Order of two Bloch levels at Γ in a tetragonal lattice with space group P4₂22

A particle in the infinite continuum has H = −∇² + V, with

V = 0.2 C₁ + 0.4 C₂ + 0.6 C₃
C₁ = cos x + cos y
C₂ = cos x cos z − cos y cos z
C₃ = sin x sin y sin z

The coordinates are the phases bᵢ·r of the cell's reciprocal basis, so ∇² = ∂x² + ∂y² + 0.75∂z², with energies in units of ħ²b₁²/2m. Reciprocal vectors G = (h, j, l) have integer entries, and |G|² = h² + j² + 0.75l².

At Bloch vector k = (0, 0, 0), sector A is odd under (x, y, z) → (−x, y, −z) and (y, −x, z + π). Sector B is even under (−x, y, −z), and odd under (−y, −x, −z + π). Bound their lowest levels, E_A and E_B, and Δ = E_B − E_A.

Bounds are rounded outwards (lower ones down, upper ones up). Percentages, and bounds on Δ for this V, come from the printed numbers.

Term by term V ≥ −(0.2×2 + 0.4×2 + 0.6×1) = −1.8, and subdividing the cell proves V ≥ v = −0.801.

Sector A has symmetrized waves of kinetic energy 0.75, 1.75, 2, …, of which ten are needed.

function | kinetic energy t | mean square
f₁ = sin z | 0.75 | 1/2
f₂ = cos x sin z + cos y sin z | 1.75 | 1/2
f₃ = sin x sin y | 2 | 1/4
f₄ = cos x cos y sin z | 2.75 | 1/8
f₅ = cos x sin 2z − cos y sin 2z | 4 | 1/2
f₆ = cos 2x sin z + cos 2y sin z | 4.75 | 1/2
f₇ = sin 2x sin y + sin x sin 2y | 5 | 1/2
f₈ = sin x sin y cos 2z | 5 | 1/8
f₉ = cos 2x sin 2z − cos 2y sin 2z | 7 | 1/2
f₁₀ = sin 2x sin y cos 2z + sin x sin 2y cos 2z | 8 | 1/4

C₁f₁ = f₂
C₂f₁ = (1/2) f₅
C₃f₁ = (1/2) f₃ − (1/2) f₈
Vf₁ = 0.2 f₂ + 0.3 f₃ + 0.2 f₅ − 0.3 f₈
C₁f₂ = f₁ + 2 f₄ + (1/2) f₆
C₂f₂ = (1/4) f₉
C₃f₂ = (1/4) f₇ − (1/4) f₁₀
Vf₂ = 0.2 f₁ + 0.4 f₄ + 0.1 f₆ + 0.15 f₇ + 0.1 f₉ − 0.15 f₁₀

So f₁ has energy θ = 0.75, and squared couplings (after normalization) w₂ = 0.2² = 0.04, w₃ = 0.3²/2 = 0.045, w₅ = 0.2² = 0.04 and w₈ = 0.3²/4 = 0.0225. Orthogonal to f₁ and f₂, H ≥ t + v ≥ 2 − 0.801 = 1.199. So E = 0.614 is a lower bound if the Schur complement of H − E on f₁ and f₂ is nonnegative. Each other function lowers that by at most the product of its couplings over t + v − E, which leaves 1/2 × [[a, b], [b, c]], with
a = 0.136 − 0.045/0.585 − 0.04/2.585 − 0.0225/3.585 ≥ 0.0373
c = 1.136 − 0.04/1.335 − 0.01/3.335 − 0.0225/3.585 − 0.01/5.585 − 0.01125/6.585 ≥ 1.0932
b = 0.2
As a > 0 and ac ≥ b², E_A ≥ 0.614. From above, f₁ + u f₂ has energy (0.75 + 0.4 u + 1.75 u²)/(1 + u²), and u = −0.19 gives E_A ≤ 0.712.

Sector B starts at t = 0.75, 1, 1.75, …, of which nine are needed.

function | t | mean square
g₁ = cos z | 0.75 | 1/2
g₂ = cos x − cos y | 1 | 1
g₃ = cos x cos z + cos y cos z | 1.75 | 1/2
g₄ = cos x cos y cos z | 2.75 | 1/8
g₅ = cos 2x − cos 2y | 4 | 1
g₆ = cos x cos 2z − cos y cos 2z | 4 | 1/2
g₇ = cos 2x cos z + cos 2y cos z | 4.75 | 1/2
g₈ = sin x sin y sin 2z | 5 | 1/8
g₉ = sin 2x sin y sin z − sin x sin 2y sin z | 5.75 | 1/4

C₁g₁ = g₃
C₂g₁ = (1/2) g₂ + (1/2) g₆
C₃g₁ = (1/2) g₈
Vg₁ = 0.2 g₂ + 0.2 g₃ + 0.2 g₆ + 0.3 g₈
C₁g₂ = (1/2) g₅
C₂g₂ = g₁ − 2 g₄ + (1/2) g₇
C₃g₂ = (1/2) g₉
Vg₂ = 0.4 g₁ − 0.8 g₄ + 0.1 g₅ + 0.2 g₇ + 0.3 g₉

Here θ = 0.75, and w₂ = 0.2²×2 = 0.08, w₃ = 0.2² = 0.04, w₆ = 0.2² = 0.04 and w₈ = 0.3²/4 = 0.0225. Keeping g₁ and g₂, with E = 0.471 below 1.75 − 0.801:
a = 0.279 − 0.04/0.478 − 0.04/2.728 − 0.0225/3.728 ≥ 0.1746
c = 1.058 − 0.16/1.478 − 0.02/2.728 − 0.04/3.478 − 0.045/4.478 ≥ 0.9208
b = 0.4
As a > 0 and ac ≥ b², E_B ≥ 0.471. From above, g₁ + u g₂ has energy (0.75 + 0.8 u + 2 u²)/(1 + 2 u²), and u = −0.46 gives E_B ≤ 0.566.

So far −0.241 ≤ Δ ≤ −0.048, which already puts B lower. Now let P project on a sector's n functions of least kinetic energy, listed above or not. Ritz's upper bound ignores the rest. Schur's lower bound keeps the couplings to them, but lowers V to −0.801 among them. Aronszajn's lowers W = V + 0.801 ≥ 0 to WP(PWP)⁻¹PW, and also bounds the second level, which Temple's inequality needs.

sector | n | Ritz (upper) | Schur | Aronszajn | Temple | (upper − best lower)/splitting | time
A | 1 | 0.75 | 0.55 | 0.58 | 0.22 | 119% | 4 ms
A | 3 | 0.679 | 0.655 | 0.656 | 0.612 | 16% | 4 ms
A | 8 | 0.66153 | 0.66098 | 0.66099 | 0.65872 | 0.38% | 4 ms
A | 18 | 0.661078 | 0.661050 | 0.661050 | 0.660830 | 0.020% | 5 ms
A | 42 | 0.66105265 | 0.66105261 | 0.66105261 | 0.66105215 | 2.8×10⁻⁵% | 8 ms
B | 1 | 0.75 | 0.06 | 0.16 | no bound | 412% | 4 ms
B | 3 | 0.543 | 0.510 | 0.513 | 0.396 | 21% | 4 ms
B | 7 | 0.5226 | 0.5170 | 0.5171 | 0.4856 | 3.8% | 4 ms
B | 16 | 0.517947 | 0.517899 | 0.517900 | 0.517219 | 0.033% | 5 ms
B | 36 | 0.51790328 | 0.51790311 | 0.51790311 | 0.51789916 | 0.00012% | 7 ms

Hence −0.14314954 ≤ Δ ≤ −0.14314933, and B is lower. Among all the levels at this k (uncertified), E_A is band 3 and E_B is band 2.

First-order perturbation theory gives Δ = 0, missing the splitting. Second order gives 0.75 − 0.04/1 − 0.045/1.25 − 0.04/3.25 − 0.0225/4.25 ≈ 0.6564 for A, which is provably too low, by about 3.3% of |Δ|. For B it gives 0.75 − 0.08/0.25 − 0.04/1 − 0.04/3.25 − 0.0225/4.25 ≈ 0.3724, which is provably too low, by about 102% of |Δ|.

By Hellmann–Feynman, ⟨C⟩ is a level's slope in that term's amplitude. Every term has mean 0 in f₁ and g₁. The means in the converged states are uncertified, and the last column is proved.

term | mean in state A | in state B | Δ without the term
C₁ | −0.36 | −0.21 | [−0.159, −0.158]
C₂ | −0.06 | −0.73 | [0.0333, 0.0334]
C₃ | −0.13 | −0.02 | [−0.177, −0.176]

Removing C₂ reverses the order.